Closed-form bounds for dodecahexaene in the Hubbard model

The molecule is C₁₂H₁₄, with the SMILES C=CC=CC=CC=CC=CC=C. Its 12 carbons, numbered in that order, have one π orbital each, and the 11 bonds are 1–2–…–12. The Hamiltonian is H = −t Σ hᵢⱼ + U Σ nᵢ↑nᵢ↓, where hᵢⱼ = Σσ (c†ᵢσ cⱼσ + h.c.) hops along a bond. Here t = 1 and U = 1, so energies are in units of t.

We bracket E₀, the lowest energy of this finite lattice model with 12 π electrons, from the bond graph and its spectrum. Working figures are rounded, while bounds come from interval arithmetic.

Bounds are rounded outwards (lower ones down, upper ones up), and working figures to the nearest. Gaps and percentages come from the printed bounds.

The graph is bipartite, with the six atoms 1, 3, 5, 7, 9 and 11 on one sublattice and six on the other, so by Lieb's theorem the ground state has spin 0. Its adjacency matrix A has no zero eigenvalues, and the eigenvalues are ±x, where y = x² solves y⁶ − 11y⁵ + 45y⁴ − 84y³ + 70y² − 21y + 1 = 0. So x = 1.942, 1.771, 1.497, 1.136, 0.709 and 0.241. Dropping the repulsion gives E₀ ≥ −2Σx ≥ −14.593.

At half filling the repulsion equals 0.5Σ(nᵢ − 1)². Give each atom all of its repulsion and half of each hop. Its d neighbours act as one orbital with hopping √d/2, so that star's lowest energy is 0.25 − √(0.0625 + d). With two of degree 1 and 10 of degree 2, E₀ ≥ −2×0.7808 − 10×1.1862 = −13.4236.

Langer and Mattis's bound splits H − 3 by spin, into two copies of Tσ + 0.25Σsᵢ(nᵢσ − ½), where Tσ is one spin's hopping and sᵢ = 2nᵢ,−σ − 1 = ±1 is conserved. With s the diagonal matrix of those signs, each is at least −½tr√(A² + 0.0625 − 0.25(As + sA)). Changing sign on one sublattice reverses only the last term, so by concavity it can be dropped:
E₀ ≥ 3 − tr√(A² + 0.0625) ≈ 3 − 2(1.958 + 1.789 + 1.518 + 1.163 + 0.752 + 0.347) = −12.054, and the certified bound is E₀ ≥ −12.054.

Counting closed walks avoids the eigenvalues. From tr A² = 22, Jensen's inequality gives E₀ ≥ 3 − 12√(11/6 + 0.0625) ≥ −13.523. The graph has 11 bonds, 10 two-bond paths and nine three-bond paths, so tr A⁴ = 2×11 + 4×10 = 62 and tr A⁶ = 2×11 + 12×10 + 6×9 = 196. The Gauss rule with these moments of y = x² has nodes at the roots of 5y² − 19y + 9, 0.5546 and 3.2454, with weights 6.2973 and 5.7027. It can only overestimate √(y + 0.0625), whose fourth derivative is negative, so E₀ ≥ −12.319, which recovers 82% of the 1.469 that Jensen lost.

From above, the free determinant has double occupancy 1/4 on each atom, so E₀ ≤ 3 − 2Σx ≤ −11.592.

The free determinant Φ can also be mixed with Σ(nᵢ↑ − ½)(nᵢ↓ − ½)Φ. Φ's bond orders pᵢⱼ = (sign A)ᵢⱼ are 0.855 (1–2), 0.503 (2–3), 0.741 (3–4), 0.551 (4–5), 0.717 (5–6) and 0.561 (6–7) up to symmetry. Before rounding, they have Σp⁴ = 2.686 over all pairs and Σp³ = 3.569 over bonds. By Wick's theorem the new state has norm² v = (12 + 2×2.686)/16 = 1.086, and lies (14.592 + 2×3.569)/(4v) = 5.002 above Φ. This two-state mixture has about −11.592 + 2.501 − √(2.501² + v), and gives E₀ ≤ −11.800.

With the two-state mixture, −12.054 ≤ E₀ ≤ −11.800, a gap of 2.2% of that state's binding energy from separate atoms. The ground state is also a trial state at any other U′, with energy E₀ + (U′ − 1)D, where D = Σ⟨nᵢ↑nᵢ↓⟩. Langer and Mattis's bound is −14.593 at U′ = 0 and −10.176 at U′ = 2, so (−10.176 + 11.800)/1 ≤ D ≤ (−11.800 + 14.593)/1. The mean double occupancy D/12 therefore lies between 0.135 and 0.233.